Handy–Bessis bounds for a linear rotor in the potential −40 cos²θ, with M = 1

A linear rigid rotor at an angle θ to a field has H = J² + V, with V = −40 cos²θ, in units of its rotational constant. Its angular momentum about the field is M = 1, and J is not truncated. Bound the lowest level of this sector, E₀.

Bounds, including derived ones, are rounded outwards (lower ones down, upper ones up). Widths and widening factors come from the printed numbers, and keep two significant digits.

Let z = cos θ, with a prime for d/dz. The lowest state has no node, so μₜ = ∫zᵗ Gψ dz, with G = (1 − z²)^(1/2), are the moments of a positive measure. For a test function Gh, (H − E)Gh = GR with
  R = (z² − 1)h″ + 4zh′ + (−40z² + 2 − E)h.
At E = E₀, ∫GRψ dz = 0. Taking h = zᵗ for even t gives
  −40μₜ₊₂ + [(t + 1)(t + 2) − E]μₜ − t(t − 1)μₜ₋₂ = 0
With μ₀ = 1, in terms of E alone,
  μ₂ = 0.05 − 0.025E
  μ₄ = (−56 − 14E + E²)/1600
  μ₆ = (−2640 + 116E + 44E² − E³)/64000
  μ₈ = (−80640 + 25936E + 1148E² − 100E³ + E⁴)/2560000
  μ₁₀ = (−1344000 + 2155040E − 21176E² − 7908E³ + 190E⁴ − E⁵)/102400000

Their Hankel matrix must be positive, also when weighted by 1 − z². For instance,
  μ₄ − μ₂² = (−6 − E)/160 ≥ 0
  μ₂μ₆ − μ₄² = (−4208 + 652E − 56E² − 9E³)/1280000 ≥ 0
Where that fails, some h has R > 0, which the integral above forbids at E₀. At E = −18,
  h = z⁶ + 0.27z² + 0.035
  h′ = 6z⁵ + 0.54z
  h″ = 30z⁴ + 0.54
  R = −40z⁸ + 74z⁶ − 40.8z⁴ + 6.7z² + 0.16
R is positive for −1 < z < 1, with minimum 0.013 at z ≈ ±0.658. As h > 0 too, the local energy E + R/h exceeds E, and E₀ > −18 (Barta).
At E = −17.1,
  h = z⁸ + 1.2z⁴ + 0.3z² + 0.06
  h′ = 8z⁷ + 4.8z³ + 0.6z
  h″ = 56z⁶ + 14.4z² + 0.6
  R = −40z¹⁰ + 107.1z⁸ − 104z⁶ + 44.52z⁴ − 8.07z² + 0.546
R is positive for −1 < z < 1, with minimum 0.026 at z ≈ ±0.812. Also h > 0, so E₀ > −17.1.
At E = −13,
  h = −z⁴ + 0.02
  h′ = −4z³
  h″ = −12z²
  R = 40z⁶ − 43z⁴ + 11.2z² + 0.3
R is positive for −1 < z < 1, with minimum 0.11 at z ≈ ±0.739. Here h changes sign at z ≈ ±0.376. Kept only where h < 0, so that hR < 0, the test function is a trial state of energy below E, so E₀ < −13.
At E = −16.87,
  h = −z⁸ − 0.5z⁶ − 1.2z⁴ − 0.48z² − 0.05
  h′ = −8z⁷ − 3z⁵ − 4.8z³ − 0.96z
  h″ = −56z⁶ − 15z⁴ − 14.4z² − 0.96
  R = 40z¹⁰ − 86.87z⁸ + 67.565z⁶ − 22.044z⁴ + 2.5424z² + 0.0165
R is positive for −1 < z < 1, with minimum 0.0091 at z ≈ ±0.583. Here h < 0, so the local energy E + R/h is below E, and E₀ < −16.87.
The table has the best bounds found as more moments are used, each with an exactly checked h. Diagonalization guides the search for E. The interval's width is relative to the first excitation energy in this sector, E₁ − E₀ ≈ 0.0635.

moments up to | largest parity block | E₀ | width | seconds
z² | 1 | [−38.130, 2.120] | 630 | 0.03
z⁴ | 2 | [−30.480, −5.980] | 390 | 0.04
z⁶ | 2 | [−21.274, −13.860] | 120 | 0.04
z⁸ | 3 | [−17.840, −16.460] | 22 | 0.05
z¹⁰ | 3 | [−17.041, −16.895] | 2.3 | 0.05
z¹² | 4 | [−16.958, −16.9470] | 0.17 | 0.06
z¹⁴ | 4 | [−16.95157, −16.95100] | 0.0090 | 0.06
z¹⁶ | 5 | [−16.951249, −16.951225] | 3.8×10⁻⁴ | 0.06
z²⁰ | 6 | [−16.951235135, −16.951235115] | 3.1×10⁻⁷ | 0.08

With moments up to z¹⁰: leaving out the matrix weighted by 1 − z² widens the interval to [−159.000, −16.895], by a factor of 970.

E₀ is concave in the coefficient of z² in V, with slope ⟨z²⟩. The same method gives E₀ ≥ −17.629713228 at −41 and E₀ ≥ −16.277333399 at −39. The chords to E₀ ≤ −16.951235115 at −40 put ⟨z²⟩ in [0.6739, 0.6785], and diagonalization gives 0.6762.

Let E* be the lowest level for M = 2. With test functions (1 − z²) h,
  R = (z² − 1)h″ + 6zh′ + (−40z² + 6 − E)h
  −40μₜ₊₂ + [(t + 2)(t + 3) − E]μₜ − t(t − 1)μₜ₋₂ = 0
  μ₂ = 0.15 − 0.025E
  μ₄ = (40 − 26E + E²)/1600
  μ₆ = (−1200 − 652E + 68E² − E³)/64000
At E = −5.96,
  h = z⁸ + 0.7z⁶ + 1.6z⁴ + 0.9z² + 0.158
  h′ = 8z⁷ + 4.2z⁵ + 6.4z³ + 1.8z
  h″ = 56z⁶ + 21z⁴ + 19.2z² + 1.8
  R = −40z¹⁰ + 87.96z⁸ − 65.428z⁶ + 19.736z⁴ − 2.156z² + 0.08968
R is positive for −1 < z < 1, with minimum 0.013 at z ≈ ±0.293. Also h > 0, so E* > −5.96.
At E = −5.4,
  h = −z⁶ − 0.6z⁴ − 0.5z² − 0.076
  h′ = −6z⁵ − 2.4z³ − z
  h″ = −30z⁴ − 7.2z² − 1
  R = 40z⁸ − 53.4z⁶ + 21.56z⁴ − 2.46z² + 0.1336
R is positive for −1 < z < 1, with minimum 0.049 at z ≈ ±0.279. Here h < 0, so the local energy E + R/h is below E, and E* < −5.4.
Moments up to z²⁰ put E* in [−5.8703532284, −5.8703532211], and E* − E₀ in [11.0808818866, 11.0808819139].